Exactly solvable pieces for the spin-1/2 Heisenberg model on the triangle-decorated face-centred cubic lattice, J = (1, 1)

Spins 1/2 sit on the infinite face-centred cubic lattice with an extra site joined to both ends of every bond. Its 3D cell has seven sites (A, B1 to B6), and A(1,0,0) is A shifted by (1,0,0) cells. Each cell's 18 bonds form two symmetry classes:
class 1, J₁ = 1: A–A(1,0,0), A–A(0,1,0), A–A(0,0,1), A–A(1,−1,0), A–A(1,0,1), A–A(0,1,1) (original bonds, making a connected net)
class 2, J₂ = 1: A–B1, A–B1(0,−1,−1), A–B2, A–B2(0,−1,0), A–B3, A–B3(−1,0,−1), A–B4, A–B4(−1,1,0), A–B5, A–B5(0,0,1), A–B6, A–B6(1,0,0) (making a connected net)
H = Σ J Sᵢ·Sⱼ counts each bond once, with ħ = 1. Bound the ground-state energy per site, e.

Decimal bounds are rounded outwards (lower ones down, upper ones up). Gaps and percentages come from the printed numbers.

Let cₖ be the mean of ⟨S·S⟩ over class k. The classes have 6/7 and 12/7 bonds per site, so e = (6/7)c₁ + (12/7)c₂. An operator inequality on a small piece, averaged over its symmetry copies, constrains c₁ and c₂ in any state. Minimizing e under such constraints gives a lower bound. A piece's sites are numbered as listed, and a sum of spins shares its letter with its quantum number.

Single bonds allow −3/4 ≤ c₁, c₂ ≤ 1/4, so e ≥ −27/14, with the optimum c = (−3/4, −3/4).

Stars.
(a) On the twelve-arm star {A, B1, B2, B3, B4, B5, B6, B2(0,−1,0), B5(0,0,1), B6(1,0,0), B1(0,−1,−1), B3(−1,0,−1), B4(−1,1,0)}, K = S₂+…+S₁₃ and T = S₁+K give S₁·K = (1/2)T(T+1) − (1/2)K(K+1) − 3/8, with minimum −7/2 at (K, T) = (6, 11/2) (next −3 at (5, 9/2), then −5/2 at (4, 7/2)). Its twelve bonds of class 2 give 12c₂ ≥ −7/2, which the last optimum's −9 violates.
(b) On the 24-arm star {A, B1, B2, B3, B4, B5, B6, A(1,0,0), A(−1,0,0), A(0,1,0), A(0,−1,0), A(0,0,1), A(0,0,−1), B2(0,−1,0), B5(0,0,1), B6(1,0,0), A(1,−1,0), A(−1,1,0), A(1,0,1), A(−1,0,−1), A(0,1,1), A(0,−1,−1), B1(0,−1,−1), B3(−1,0,−1), B4(−1,1,0)}, K = S₂+…+S₂₅ and T = S₁+K give S₁·K = (1/2)T(T+1) − (1/2)K(K+1) − 3/8, with minimum −13/2 at (K, T) = (12, 23/2) (next −6 at (11, 21/2), then −11/2 at (10, 19/2)). Its twelve class-1 and twelve class-2 bonds give 12c₁ + 12c₂ ≥ −13/2, which the last optimum's −18 violates.
By (a) and (b), e = (1/14)(12c₂) + (1/14)(12c₁ + 12c₂) ≥ −1/4 − 13/28 = −5/7, now at c = (−1/4, −7/24).

Simplices.
(c) On the triangle {A, B1, A(0,1,1)}, T = S₁+S₂+S₃ gives S₁·S₂ + S₁·S₃ + S₂·S₃ = (1/2)T(T+1) − 9/8, with minimum −3/4 at T = 1/2 (next 3/4 at 3/2). Its bonds 1–3 (class 1) and 1–2, 2–3 (class 2) give c₁ + 2c₂ ≥ −3/4, which the last optimum's −5/6 violates.
By (c), e = (6/7)(c₁ + 2c₂) ≥ −9/14, now at c = (−1/4, −1/4).

Complete multipartite pieces.
(d) On the square {A, A(1,0,0), A(0,1,0), B6(1,0,0)} (opposite corners first), K = S₁+S₂, L = S₃+S₄ and T = K+L give K·L = (1/2)T(T+1) − (1/2)L(L+1) − (1/2)K(K+1), with minimum −2 at (K, L, T) = (1, 1, 0) (next −1 at (1, 1, 1)). Its bonds 1–3, 2–3 (class 1) and 1–4, 2–4 (class 2) give 2c₁ + 2c₂ ≥ −2, which the last optimum's −1 satisfies.
They gain nothing, as c = (−1/4, −1/4) still satisfies all 5 inequalities kept for these pieces. The others aren't listed here.

Pieces with weighted inner bonds gain nothing, as c = (−5/28, −2/7) has the same energy and satisfies the earlier ones and all 20 inequalities kept for these pieces, which aren't listed here.

Trial states give upper bounds.
Point the spins in a plane, with A at 0°, B1 at 120°, B2 at 120°, B3 at 240°, B4 at 120°, B5 at 180°, B6 at 120°, and turn them by 120°, 240° and 0° per cell along the three axes. Then c₁ = (1/24)cos 0° + (5/24)cos 120° and c₂ = (5/24)cos 120° + (1/24)cos 180°, so e ≤ −17/56 < −0.3035.
Put B1, B2, B3, B4, B5 and B6 down and A up in every cell. Then 0 of 6 and 12 of 12 bonds are antiparallel, so c = (1/4, −1/4) and e ≤ −3/14 < −0.2142.
On each antiparallel bond, with i up and j down, now apply exp(−2iθ SˣᵢSʸⱼ), and write s = sin θ, u = cos θ. These gates commute, and a partner of spin S shortens a site's mean spin by u^(2S). Summing 2S over a site's partners gives m = 12 (A) and 2 (B1, B2, B3, B4, B5, B6). With g = uᵐ⁻¹, a gated bond's ⟨S·S⟩ is multiplied by gᵢgⱼ + s(gᵢ + gⱼ), and any other's by u^(2S) for each partner that its ends don't share:
  c₁ = (1/4)u²²
  c₂ = −(1/4)u¹² − (1/4)su − (1/4)su¹¹
At s = 0.28, c ≈ (0.10184, −0.26505) and e ≤ −0.3670.

Each row keeps the pieces above it, except in the last column. Gaps run from the exact fractions above to the −0.3670 of the gated state, relative to its magnitude.
pieces added | inequalities kept for these pieces (the strongest for each left side) | e ≥ | gap | e ≥ from these and single bonds
single bonds | 4 | −1.9286 | 425% | −1.9286
stars | 3 | −0.7143 | 95% | −0.7143
simplices | 2 | −0.6429 | 75% | −0.6429
complete multipartite pieces | 5 | −0.6429 | 75% | −1.5000
pieces with weighted inner bonds | 20 | −0.6429 | 75% | −1.2858
The last column also rests on:
  4c₁ + 2c₂ ≥ −3/2, from weights 2 (3–4) and 1 (1–3, 1–4, 2–3, 2–4) on the braced square {A(0,1,0), B6(1,0,0), A, A(1,0,0)}
  for complete multipartite pieces, e = (6/7)c₂ + (3/7)(2c₁ + 2c₂) ≥ −9/14 − 6/7 = −3/2
  for pieces with weighted inner bonds, e = (9/7)c₂ + (3/14)(4c₁ + 2c₂) ≥ −27/28 − 9/28 = −9/7
Of the inequalities kept in all rows together, 25 aren't printed above, as no bound in the table needs them.

So −0.6429 ≤ e ≤ −0.3670. With e ≤ −0.3670, single bonds and the lettered inequalities force −0.656 ≤ c₁ ≤ 0.156; −0.292 ≤ c₂ ≤ 0.114.

Varying J₂ alone also uses:
  11c₁ ≥ −9/4, from weights 3 (1–2) and 1 (1–3, 1–4, 1–5, 1–6, 2–3, 2–4, 2–5, 2–6) on the 6-site piece {A, A(1,0,0), A(0,1,0), A(0,0,−1), A(1,−1,0), A(1,0,1)}
  23c₁ + 4c₂ ≥ −21/4, from weights 7 (1–2) and 2 (1–3, 1–4, 1–5, 1–6, 1–7, 2–3, 2–4, 2–5, 2–6, 2–7) on the 7-site piece {A, A(1,0,0), A(0,1,0), A(0,0,−1), B6(1,0,0), A(1,−1,0), A(1,0,1)}
The bound is then a broken line:
J₂ | optimal c | e ≥
0 to 2/23 | (−9/44, −3/22) | −27/154 − (18/77)J₂
2/23 to 1 | (−5/28, −2/7) | −15/98 − (24/49)J₂
1 to 2 | (−1/6, −7/24) | −1/7 − (1/2)J₂